Free energy of a mixed-spin Heisenberg cluster of five sites

Quantum spins a, b of size 2 and c, d, e of size 1/2 have H = ΣJ S·S′ = a·c + a·d + a·e + b·c + b·d + b·e. With ħ and Boltzmann's constant 1, bound F = −T ln Z at T = 1.

Bounds are rounded outwards (lower ones down, upper ones up), and the gaps between them come from the printed numbers.

There are 5² × 2³ = 200 states. With X = S(S + 1) = 6 and 3/4, the means mₙ of Hⁿ over them are m₁ = 0, m₂ = ΣJ²XX′/3 = (6×(3/4)×6)/3 = 9 and, with no triangles, m₃ = −ΣJ³XX′/6 = −(6×(3/4)×6)/6 = −9/2. Exact integer traces give the next ones as 999/4, −3087/8, 157869/16, −902601/32.

Adding angular momenta, c·(a + b) ≥ −5/2, d·(a + b) ≥ −5/2 and e·(a + b) ≥ −5/2, so H ≥ −15/2. Parallel spins give the ceiling 6.

Z/200 is the mean over the spectrum of φ(x) = exp(−x), whose derivatives alternate in sign. A Gauss, Radau or Lobatto rule replaces the spectrum by a few weighted nodes with the same first K moments. It fixes none, one or both of those two ends as nodes, and the others are the roots of an orthogonal polynomial. By Hermite's remainder it overestimates Z if it has a node at −15/2, and otherwise underestimates it.
K = 2: Radau gives (4/29) φ(−15/2) + (25/29) φ(6/5) ≈ 249.4 + 0.3, so F ≥ −10.819.
   Radau gives (4/5) φ(−3/2) + (1/5) φ(6) ≈ 3.585 + 0.0005, so F ≤ −6.575.
K = 3: Lobatto gives (20/261) φ(−15/2) + (576/725) φ(−1/4) + (29/225) φ(6) ≈ 138.5 + 1.0 + 0.0003, so F ≥ −10.237.
   Gauss, from the roots of 2x² + x − 18, gives 0.4585 φ((−1 − √145)/4) + 0.5415 φ((−1 + √145)/4) ≈ 11.95 + 0.03, so F ≤ −7.781.
K = 4: Radau, from the roots of 29x² − 78x − 150, gives (148/2755) φ(−15/2) + 0.6377 φ((39 − √5871)/29) + 0.3086 φ((39 + √5871)/29) ≈ 97.13 + 2.33 + 0.01, so F ≥ −9.899.
   Radau, from the roots of 20x² + 84x − 69, gives 0.216256 φ((−21 − √786)/10) + 0.6876 φ((−21 + √786)/10) + (37/385) φ(6) ≈ 29.14 + 0.34 + 0.0002, so F ≤ −8.682.
K = 5: Lobatto, from the roots of 284x² + 268x − 1211, gives 0.04028 φ(−15/2) + 0.3821 φ(−2.590) + 0.4994 φ(1.646) + 0.07826 φ(6) ≈ 72.83 + 5.09 + 0.10 + 0.0002, so F ≥ −9.656.
   Gauss, from the roots of 148x³ + 196x² − 4009x − 1098, gives 0.13309 φ(−5.785) + 0.66605 φ(−0.2710) + 0.20086 φ(4.732) ≈ 43.31 + 0.87 + 0.002, so F ≤ −9.086.
K = 6: Radau, from the roots of x³ − 3.19650x² − 14.9284x + 15.9646, gives 0.036525 φ(−15/2) + 0.28835 φ(−3.150) + 0.55217 φ(0.9366) + 0.12295 φ(5.410) ≈ 66.04 + 6.73 + 0.22 + 0.0005, so F ≥ −9.589.
   Radau, from the roots of 2312x³ + 14724x² − 13646x − 57387, gives 0.0712741 φ(−6.69639) + 0.4537 φ(−1.768) + 0.4023 φ(2.096) + 0.07271 φ(6) ≈ 57.69 + 2.66 + 0.05 + 0.0002, so F ≤ −9.399.

Twenty traces took 0.01 s. Gaps are relative to −T ln 200 − F, which is 4.23 at the last row's midpoint, and some odd K are skipped.
K | F ≥ | F ≤ | gap
6 | −9.589 | −9.399 | 4.5%
7 | −9.551 | −9.482 | 1.6%
8 | −9.539 | −9.517 | 0.52%
9 | −9.5321 | −9.5255 | 0.16%
10 | −9.5311 | −9.5295 | 0.038%
12 | −9.530470 | −9.530408 | 0.0015%
14 | −9.5304482 | −9.5304468 | 3.3×10⁻⁵%
For the lower bound at K = 6, the bond-by-bond floor −9 gives −9.928.

The susceptibility has χT = tr M²e^(−H/T)/Z, with M = ΣSᶻ. The same rules bound that trace, on the spectrum weighted by M², and it is divided by the opposite bound on Z. The mean of M² over all states is ΣX/3 = 19/4, that of M²H is (2/9)ΣJXX′ = 6, and higher powers of H give 219/4, 1101/8, 24441/16, 122007/32. With K = 12:
T | F ≥ | F ≤ | χT ≥ | χT ≤
4 | −22.366 | −22.365 | 3.609 | 3.610
2 | −12.978 | −12.977 | 3.042 | 3.043
1 | −9.531 | −9.530 | 2.774 | 2.776
1/2 | −8.415 | −8.411 | 2.85 | 2.88
1/4 | −7.95 | −7.93 | 2.81 | 3.06